A ladder of bounds on the lowest ¹Ag, ³B₃u and ¹B₃u levels of LiH₄⁵⁺ (flat bow tie, R = 1.5 bohr)

Two electrons move in the continuum around fixed nuclei: the equilateral triangles Li–H(1)–H(2) and Li–H(3)–H(4), of side R, point in opposite directions from Li, in one plane, with H(1) on the same side as H(3), where R = 1.5. In atomic units Ĥ = h₁ + h₂ + 1/r₁₂, with h = −∇²/2 − 3/r_Li − 1/r_H(1) − 1/r_H(2) − 1/r_H(3) − 1/r_H(4). Energies omit the nuclear repulsion, 2·1/1.5 + 4·3/1.5 + 2·1/2.598 + 2·1/3 ≈ 10.770. The point group is D2h, with Li at (0, 0, 0) and H(1) at (−1.30, 0.75, 0) and the others placed by symmetry. In each of the sectors ¹Ag (totally symmetric), ³B₃u (transforming like x) and ¹B₃u, the levels are E₀ ≤ E₁ ≤ …, with each multiplet counted once. Enclose E₀.

Bounds are rounded outwards (lower ones and ρ down, upper ones up). Percentage gaps come from the printed numbers.

The simplest bound unites the centres. With the hydrogen-like g_A = −∇²/2 − 7/r_A, h = (3/7)g_Li + (1/7)g_H(1) + (1/7)g_H(2) + (1/7)g_H(3) + (1/7)g_H(4), so dropping the repulsion and filling each g's shells gives at least −49 for singlets (1s²) and −30.625 for triplets (1s 2s). The states of h below −1.12 are counted by the eigenvalues above 1 of its Birman–Schwinger kernel. Expanding that in 1925 Sturmians, with a bound on the rest, shows that eigenvalue number 31 is at most 0.978, so there are only 30: 8×ag + 5×b₃u + 5×b₂u + 5×b₁u + 2×b₁g + 2×b₂g + 2×b₃g + au. Gaussian orbitals |i⟩ approximate those, and 2×b₂u + 2×b₁u + b₁g + 4×ag + b₂g + b₃u + b₃g more allow for correlation. Bounds on their residuals prove h ≥ Σ eᵢ|i⟩⟨i| − 1.12(1 − P), where P projects on all 42. These are the main ones used below, with their radius about the centre of charge, their mean inverse distance from each kind of centre (which shows where they sit) and their e:

orbital | √⟨r²⟩ | ⟨1/r_Li⟩ | ⟨1/r_H(1)⟩ | e
1ag | 0.579 | 3.00 | 0.67 | −7.174
1b₃u | 1.42 | 0.88 | 0.78 | −4.023
2ag | 1.63 | 0.99 | 0.73 | −3.626
3ag | 1.9 | 0.66 | 0.55 | −2.457
2b₃u | 2.4 | 0.64 | 0.52 | −2.143
4ag | 2.1 | 0.56 | 0.47 | −2.114
3b₃u | 2.7 | 0.43 | 0.45 | −1.606
4b₃u | 2.9 | 0.42 | 0.42 | −1.515

¹Ag has 12·13/2 (ag⊗ag) + 6·7/2 (b₃u⊗b₃u) + 7·8/2 (b₂u⊗b₂u) + 7·8/2 (b₁u⊗b₁u) + 3·4/2 (b₁g⊗b₁g) + 3·4/2 (b₂g⊗b₂g) + 3·4/2 (b₃g⊗b₃g) + 1·2/2 (au⊗au) = 174 configurations. ³B₃u has 12·6 (ag⊗b₃u) + 7·3 (b₂u⊗b₁g) + 7·3 (b₁u⊗b₂g) + 3·1 (b₃g⊗au) = 117 configurations. ¹B₃u has 12·6 (ag⊗b₃u) + 7·3 (b₂u⊗b₁g) + 7·3 (b₁u⊗b₂g) + 3·1 (b₃g⊗au) = 117 configurations. Without repulsion a configuration has its bare energy, the sum of its e. A state with an electron outside P is only known to lie above −7.174 − 1.12 = −8.294, a ceiling on every bound from these orbitals. Bazley's projection restores part of the repulsion: by Cauchy–Schwarz, 1/r₁₂ is at least the operator that is (Q r₁₂ Q)⁻¹ on a set Q of configurations and 0 elsewhere, so that replacement lowers every level.

Alone in Q, a configuration is lifted by 1/⟨r₁₂⟩, which is less than its true ⟨1/r₁₂⟩, while the others stay at their bare energies. The lowest few are:

sector | configuration | bare | ⟨r₁₂⟩ | bare + 1/⟨r₁₂⟩ | ⟨1/r₁₂⟩
¹Ag | (1ag)² | −7.174 − 7.174 = −14.348 | 0.7309 | −12.98 | 1.87
¹Ag | 1ag 2ag | −7.174 − 3.626 = −10.800 | 1.593 | −10.17 | 0.903
¹Ag | 1ag 3ag | −7.174 − 2.457 = −9.631 | 1.897 | −9.10 | 0.642
¹Ag | 1ag 4ag | −7.174 − 2.114 = −9.288 | 2.078 | −8.81 | 0.566
³B₃u | 1ag 1b₃u | −7.174 − 4.023 = −11.197 | 1.497 | −10.53 | 0.776
³B₃u | 1ag 2b₃u | −7.174 − 2.143 = −9.317 | 2.330 | −8.89 | 0.559
³B₃u | 1ag 3b₃u | −7.174 − 1.606 = −8.780 | 2.622 | −8.40 | 0.430
³B₃u | 1ag 4b₃u | −7.174 − 1.515 = −8.689 | 2.751 | −8.33 | 0.419
¹B₃u | 1ag 1b₃u | −7.174 − 4.023 = −11.197 | 1.362 | −10.46 | 0.926
¹B₃u | 1ag 2b₃u | −7.174 − 2.143 = −9.317 | 2.289 | −8.88 | 0.653
¹B₃u | 1ag 3b₃u | −7.174 − 1.606 = −8.780 | 2.621 | −8.40 | 0.432
¹B₃u | 1ag 4b₃u | −7.174 − 1.515 = −8.689 | 2.749 | −8.33 | 0.425

With Q made of all configurations of the lowest orbitals (34 s in all), each sector's first two levels are bounded as follows:

orbitals | size of Q in ¹Ag | E₀ ≥ | E₁ ≥ | size of Q in ³B₃u | E₀ ≥ | E₁ ≥ | size of Q in ¹B₃u | E₀ ≥ | E₁ ≥
1 | 1 | −12.980 | −10.800 | 0 | −11.197 | −9.317 | 0 | −11.197 | −9.317
2 | 2 | −12.976 | −10.800 | 1 | −10.529 | −9.317 | 1 | −10.463 | −9.317
3 | 4 | −12.920 | −10.111 | 2 | −10.518 | −9.317 | 2 | −10.462 | −9.317
4 | 5 | −12.918 | −10.108 | 2 | −10.518 | −9.317 | 2 | −10.462 | −9.317
6 | 7 | −12.914 | −10.107 | 3 | −10.517 | −9.317 | 3 | −10.458 | −9.317
9 | 13 | −12.905 | −10.104 | 8 | −10.492 | −8.862 | 8 | −10.419 | −8.836
13 | 25 | −12.888 | −10.075 | 13 | −10.490 | −8.859 | 13 | −10.418 | −8.834
30 | 91 | −12.874 | −10.064 | 62 | −10.483 | −8.839 | 62 | −10.406 | −8.810
36 | 124 | −12.860 | −10.060 | 92 | −10.471 | −8.818 | 92 | −10.381 | −8.775
42 | 174 | −12.760 | −9.996 | 117 | −10.465 | −8.814 | 117 | −10.377 | −8.773

For a normalized ψ of K symmetrized correlated Gaussians, λ = ⟨Ĥ⟩ is an upper bound and r = (Ĥ − λ)ψ is the residual. If λ < ρ ≤ E₁, then (Ĥ − E₀)(Ĥ − ρ) ≥ 0, which gives Temple's E₀ ≥ λ − ‖r‖²/(ρ − λ). Even with half its kinetic energy, h is certified to stay above −13. So with T the electrons' kinetic energy and any s > 0, Ĥ + c ≥ (T + s)/2 for c = 26 + s/2. Dividing the product by Ĥ + c discounts the residual's short wavelengths, and gives the weighted bound E₀ ≥ λ − μ(ρ + c)/(ρ − λ) for a certified μ ≥ 2⟨r|(T + s)⁻¹|r⟩. Both norms are rounded up far enough to cover the rounding of λ.

¹Ag has ρ = −9.996, s = 5 and c = 28.5:

K | λ | ‖r‖² | μ | Temple's bound | weighted bound | seconds
2 | −12.432 | 35.9 | 0.399 | −27.2 | −15.463 | 0.09
4 | −12.577 | 23.0 | 0.112 | −21.49 | −13.380 | 0.2
8 | −12.615 | 13.0 | 0.0254 | −17.58 | −12.795 | 0.5
16 | −12.6255 | 5.65 | 0.00330 | −14.78 | −12.6488 | 1.2
32 | −12.62671 | 2.32 | 0.000345 | −13.509 | −12.62914 | 3.0
64 | −12.626838 | 0.813 | 2.95×10⁻⁵ | −12.936 | −12.627046 | 9.9
128 | −12.6268477 | 0.365 | 2.50×10⁻⁶ | −12.766 | −12.6268653 | 36

In the last row ρ − λ = 2.6308477, so the weighted bound subtracts 2.50×10⁻⁶·18.504/2.6308477 ≤ 0.0000176.

³B₃u has ρ = −8.814, s = 5 and c = 28.5:

K | λ | ‖r‖² | μ | Temple's bound | weighted bound | seconds
2 | −10.260 | 23.1 | 0.347 | −26.3 | −14.985 | 0.08
4 | −10.386 | 16.2 | 0.102 | −20.7 | −11.664 | 0.2
8 | −10.436 | 9.47 | 0.0262 | −16.28 | −10.754 | 0.4
16 | −10.4469 | 4.75 | 0.00490 | −13.36 | −10.5060 | 0.9
32 | −10.44877 | 1.98 | 0.000686 | −11.66 | −10.45704 | 2.9
64 | −10.449054 | 0.754 | 7.11×10⁻⁵ | −10.911 | −10.449911 | 11
128 | −10.449080 | 0.340 | 9.06×10⁻⁶ | −10.658 | −10.449190 | 37

In the last row ρ − λ = 1.635080, so the weighted bound subtracts 9.06×10⁻⁶·19.686/1.635080 ≤ 0.000110.

¹B₃u has ρ = −8.773, s = 5 and c = 28.5:

K | λ | ‖r‖² | μ | Temple's bound | weighted bound | seconds
4 | −10.287 | 16.9 | 0.101 | −21.5 | −11.604 | 0.2
8 | −10.329 | 9.02 | 0.0314 | −16.13 | −10.728 | 0.4
16 | −10.3418 | 4.99 | 0.00602 | −13.53 | −10.4175 | 0.9
32 | −10.3441 | 2.19 | 0.000848 | −11.74 | −10.3548 | 3.1
64 | −10.34451 | 0.862 | 9.03×10⁻⁵ | −10.894 | −10.34565 | 11
128 | −10.344546 | 0.377 | 1.27×10⁻⁵ | −10.585 | −10.344706 | 35
256 | −10.3445504 | 0.232 | 1.86×10⁻⁶ | −10.493 | −10.3445738 | 140

In the last row ρ − λ = 1.5715504, so the weighted bound subtracts 1.86×10⁻⁶·19.727/1.5715504 ≤ 0.0000234.

Here are the lower bounds together. In brackets is each one's gap to the best upper bound, relative to the ionization energy (the ion's ground energy, from a separate trial function, less this level's upper bound: −7.171 + 12.626 = 5.455 for ¹Ag, −7.171 + 10.449 = 3.278 for ³B₃u, −7.171 + 10.344 = 3.173 for ¹B₃u).

method | ¹Ag | ³B₃u | ¹B₃u
united centres | −49 (667%) | −30.625 (615%) | −49 (1218%)
bare | −14.348 (32%) | −11.197 (23%) | −11.197 (27%)
Bazley, one configuration | −12.980 (6.5%) | −10.529 (2.4%) | −10.463 (3.7%)
Bazley, 42 orbitals | −12.760 (2.4%) | −10.465 (0.49%) | −10.377 (1.0%)
Temple | −12.766 (2.6%) | −10.658 (6.4%) | −10.493 (4.7%)
weighted | −12.6268653 (0.00032%) | −10.449190 (0.0034%) | −10.3445738 (0.00074%)
E₀ ∈ | [−12.6268653, −12.6268477] | [−10.449190, −10.449080] | [−10.3445738, −10.3445504]

³B₃u − ¹Ag is in [2.1776577, 2.1777853], and the first row whose bound on ³B₃u proves that order is "bare". ¹B₃u − ¹Ag is in [2.2822739, 2.2823149], and the first row whose bound on ¹B₃u proves that order is "bare". Adding at least 10.769 for the centres puts ¹Ag above −1.858, at least 5.364 above separated ground-state Li⁺ + H⁺ + H⁺ + H⁺ + H⁺ (at most −(3 − 5/16)² ≤ −7.222, by a screened 1s² trial function). Adding at least 10.769 for the centres puts ³B₃u above 0.319, at least 5.319 above separated ground-state Li²⁺ + H + H⁺ + H⁺ + H⁺ (−9/2 − 1/2 = −5). The lowest triplet is ³B₃u, as the same methods give ³Ag ≥ −10.137, ³B₂u ≥ −10.007, ³B₁u ≥ −9.709 and at least −9.377 in every other sector. The last trial functions have these means, which are not bounds (Σ runs over the electrons, and equivalent centres are averaged):

state | kinetic energy | r₁₂ | 1/r₁₂ | Σ1/r_Li | Σ1/r_H(1)
¹Ag | 7.278 | 0.863 | 1.564 | 5.364 | 1.344
³B₃u | 5.823 | 1.61 | 0.714 | 3.741 | 1.441
¹B₃u | 5.941 | 1.55 | 0.782 | 3.777 | 1.434